Testing the harmonic approximation for a well between two plateaus

(a) A particle on the line has H = −d²/dx² + V with V = −4 tanh⁴x − (1/2) tanh³x + 20 tanh²x (ħ²/2m = 1). E₀ is its lowest energy. Let C be the estimate of E₀ from the harmonic approximation at the minimum of V. Prove or refute the claim E₀ ≥ C.
(b) As in (a), with V = −4 tanh⁴x − 9 tanh³x + 20 tanh²x.

Bounds are rounded outwards (lower ones down, upper ones up), and in the proof C is rounded towards E₀. Gaps and percentages come from the rounded numbers as printed.

(a) Put t = tanh x ∈ (−1, 1), so that t′ = 1 − t² and V = −4t⁴ − t³/2 + 20t², which tends to 33/2 on the left and 31/2 on the right.

V has its least value 0 at t = 0, where its second derivative in x is 40. So C = √20 = 2√5 > 4.472.

Take ψ = φ = sech⁴x, so that ψ′/φ = −4t. Averaging over the normalized φ², (n + 8)⟨tⁿ⁺¹⟩ = n⟨tⁿ⁻¹⟩, so ⟨t²⟩ = 1/9, ⟨t³⟩ = 0 and ⟨t⁴⟩ = 1/33. Then
  kinetic = ⟨16t²⟩ = 16/9
  potential = ⟨−4t⁴ − t³/2 + 20t²⟩ = −4/33 + 20/9 = 208/99
and E₀ ≤ 16/9 + 208/99 = 128/33 < 3.879. That is less than C, so the claim is false.

A valid lower bound. For real W(x), integrating ‖ψ′ + Wψ‖² by parts gives H = A†A + U, with A = d/dx + W and U = V + W′ − W². As A†A ≥ 0, E₀ ≥ inf U, and a number lies under U if the difference can be written with no negative term. With W = bt³ + at, U = −b²t⁶ − (2ab + 3b + 4)t⁴ − t³/2 + (−a² − a + 3b + 20)t² + a, and inf U is largest near a = 3.84 and b = −0.428. For W = 96t/25 − 43t³/100,
  W′ = 129t⁴/100 − 513t²/100 + 96/25 and W² = 1849t⁶/10000 − 2064t⁴/625 + 9216t²/625
  U = −1849t⁶/10000 + 1481t⁴/2500 − t³/2 + 311t²/2500 + 96/25
  U − 96/25 = t²(t − 1/2)²[(1 − t)(1849t/10000 + 1849/5000) + 3357/40000] + t²(351/32000 − t/20000) ≥ 0
so E₀ ≥ 96/25 = 3.84.

So 3.840 ≤ E₀ ≤ 3.879, a gap of 1.0% of the zero-point energy. Numerically (uncertified) E₀ ≈ 3.8718. On the same scale the lower bound misses it by 0.82%, and the upper by 0.19%. C ≈ 4.4721 lies above the numerical E₀ by 16% of that scale.

(b) Put t = tanh x ∈ (−1, 1), so that t′ = 1 − t² and V = −4t⁴ − 9t³ + 20t², which tends to 25 on the left and 7 on the right.

V has its least value 0 at t = 0, where its second derivative in x is 40. So C = √20 = 2√5 > 4.47.

Take ψ = φ = e^(x/2) (sech x)^(7/2), so that ψ′/φ = 1/2 − 7t/2. Averaging over the normalized φ², (n + 7)⟨tⁿ⁺¹⟩ = n⟨tⁿ⁻¹⟩ + ⟨tⁿ⟩, so ⟨t⟩ = 1/7, ⟨t²⟩ = 1/7, ⟨t³⟩ = 1/21 and ⟨t⁴⟩ = 1/21. Then
  kinetic = ⟨49t²/4 − 7t/2 + 1/4⟩ = 7/4 − 1/2 + 1/4 = 3/2
  potential = ⟨−4t⁴ − 9t³ + 20t²⟩ = −4/21 − 3/7 + 20/7 = 47/21
and E₀ ≤ 3/2 + 47/21 = 157/42 < 3.74. That is less than C, so the claim is false.

A valid lower bound. With W = bt³ + at, U = −b²t⁶ − (2ab + 3b + 4)t⁴ − 9t³ + (−a² − a + 3b + 20)t² + a, and inf U is largest near a = 3.20 and b = −1.37. For W = 13t/4 − 3t³/2,
  W′ = 9t⁴/2 − 31t²/4 + 13/4 and W² = 9t⁶/4 − 39t⁴/4 + 169t²/16
  U = −9t⁶/4 + 41t⁴/4 − 9t³ + 27t²/16 + 13/4
  U − 1981/648 = (t − 2/3)²[(t + 1/6)²[(1 − t)(9t/4 + 9/2) + 25/16] + 2(t + 1/96)² + 151/4608] + (67/72)(t − 1/3)² ≥ 0
so E₀ ≥ 1981/648 > 3.05.

So 3.05 ≤ E₀ ≤ 3.74, a gap of 21% of the binding energy (3.31 below the continuum at 7). Numerically (uncertified) E₀ ≈ 3.694. On the same scale the lower bound misses it by 19%, and the upper by 1.4%. C ≈ 4.472 lies above the numerical E₀ by 24% of that scale.